A particle in a convex heptagon

The vertices are A(0, 0), B(1, 0), C(6, 1), D(8, 3), E(6, 4), F(3, 4) and G(0, 2). Bound the lowest eigenvalue λ of the continuum −∇² with hard walls.

Bounds are rounded outwards (lower ones down, upper ones up), and mean energies are rounded up. Gaps and errors come from the printed bounds.

Each side has a linear function d that vanishes on it, and a point's distance from it is d/|∇d|.

side | function | length | value at (3, 2) | length/distance
AB | d₁ = y | 1 | 2 | 1/2
BC | d₂ = 5y + 1 − x | √26 | 8 | 13/4
CD | d₃ = y + 5 − x | 2√2 | 4 | 1
DE | d₄ = 14 − x − 2y | √5 | 7 | 5/7
EF | d₅ = 4 − y | 3 | 2 | 3/2
FG | d₆ = 2x + 6 − 3y | √13 | 6 | 13/6
GA | d₇ = x | 2 | 3 | 2/3

The area is S = 21.5, the perimeter P = 19.769, and the last column adds up to Q = 9.7976. As 2d₂ + 7d₅ + d₆ = 36, the inradius is R ≤ 36/(2√26 + 7 + √13) ≤ 1.731. With j = 2.4048255… the first zero of J₀, the classical inequalities for convex regions give:

name | inequality | bound
Hersch | λ ≥ (π/2R)² | 0.8234
Makai | λ ≥ (πP/4S)² | 0.5215
Faber–Krahn | λ ≥ πj²/S | 0.8450
Pólya–Szegő | λ ≤ j²Q/2S | 1.318
Pólya | λ ≤ (πP/2S)² | 2.087

Next, |∇ψ|² = (∂yψ)² + (∂xψ)². The longest chords in these directions are (18/5)×(0, 1) (between F and (3, 2/5)) and 7×(1, 0) (between G and (7, 2)). On a chord t×v, the squared derivative along v costs at least π²/t², so λ ≥ π²(25/324 + 1/49) ≥ 0.9629.

Barta's bound is the infimum of −∇²φ/φ for a positive φ. With φ = d₁^0.7 d₂^0.3 d₃^0.7 d₄^0.6 d₅^0.4 d₆^0.6 d₇^0.6 that ratio is

0.21/d₁² + 5.46/d₂² + 0.42/d₃² + 1.2/d₄² + 0.24/d₅² + 3.12/d₆² + 0.24/d₇² − 2.1/(d₁d₂) − 0.98/(d₁d₃) + 1.68/(d₁d₄) + 0.56/(d₁d₅) + 2.52/(d₁d₆) − 2.52/(d₂d₃) + 3.24/(d₂d₄) + 1.2/(d₂d₅) + 6.12/(d₂d₆) + 0.36/(d₂d₇) + 0.84/(d₃d₄) + 0.56/(d₃d₅) + 4.2/(d₃d₆) + 0.84/(d₃d₇) − 0.96/(d₄d₅) − 2.88/(d₄d₆) + 0.72/(d₄d₇) − 1.44/(d₅d₆) − 1.44/(d₆d₇).

Exact Bernstein coefficients on 17 triangles show it to be at least 0.791. At (3.7, 2.1), where d = (2.1, 7.8, 3.4, 6.1, 1.9, 7.1, 3.7), it is 0.7929. This bound is below Faber–Krahn's.

Crouzeix–Raviart elements prove λ₂ ≥ 1.91, so Temple's bound is mean − variance/(1.91 − mean). The trial states are d₁d₂d₃d₄d₅d₆d₇ times a polynomial. The mean energy and variance below belong to the polynomial that is best for Temple, and Rayleigh's upper bound has its own.

degree | terms | mean | variance | Temple | Rayleigh | gap/Rayleigh | time
0 | 1 | 1.279 | 1.31 | no bound | 1.279 | – | 10 ms
1 | 3 | 1.286 | 1.27 | no bound | 1.279 | – | 10 ms
2 | 6 | 1.212 | 0.832 | 0.020 | 1.195 | 98% | 20 ms
4 | 15 | 1.215 | 0.4584 | 0.555 | 1.182 | 53% | 30 ms
6 | 28 | 1.216 | 0.3283 | 0.742 | 1.178 | 37% | 50 ms
8 | 45 | 1.214 | 0.272 | 0.823 | 1.1764 | 30% | 80 ms

Lehmann–Goerisch with 986 quintic finite-element functions gives 1.174905 ≤ λ ≤ 1.174907. Measured from the latter, Temple's error at degree 8 is about 240 times Rayleigh's. At B, with 168.7°, ψ grows as r^1.07, but these polynomials as r².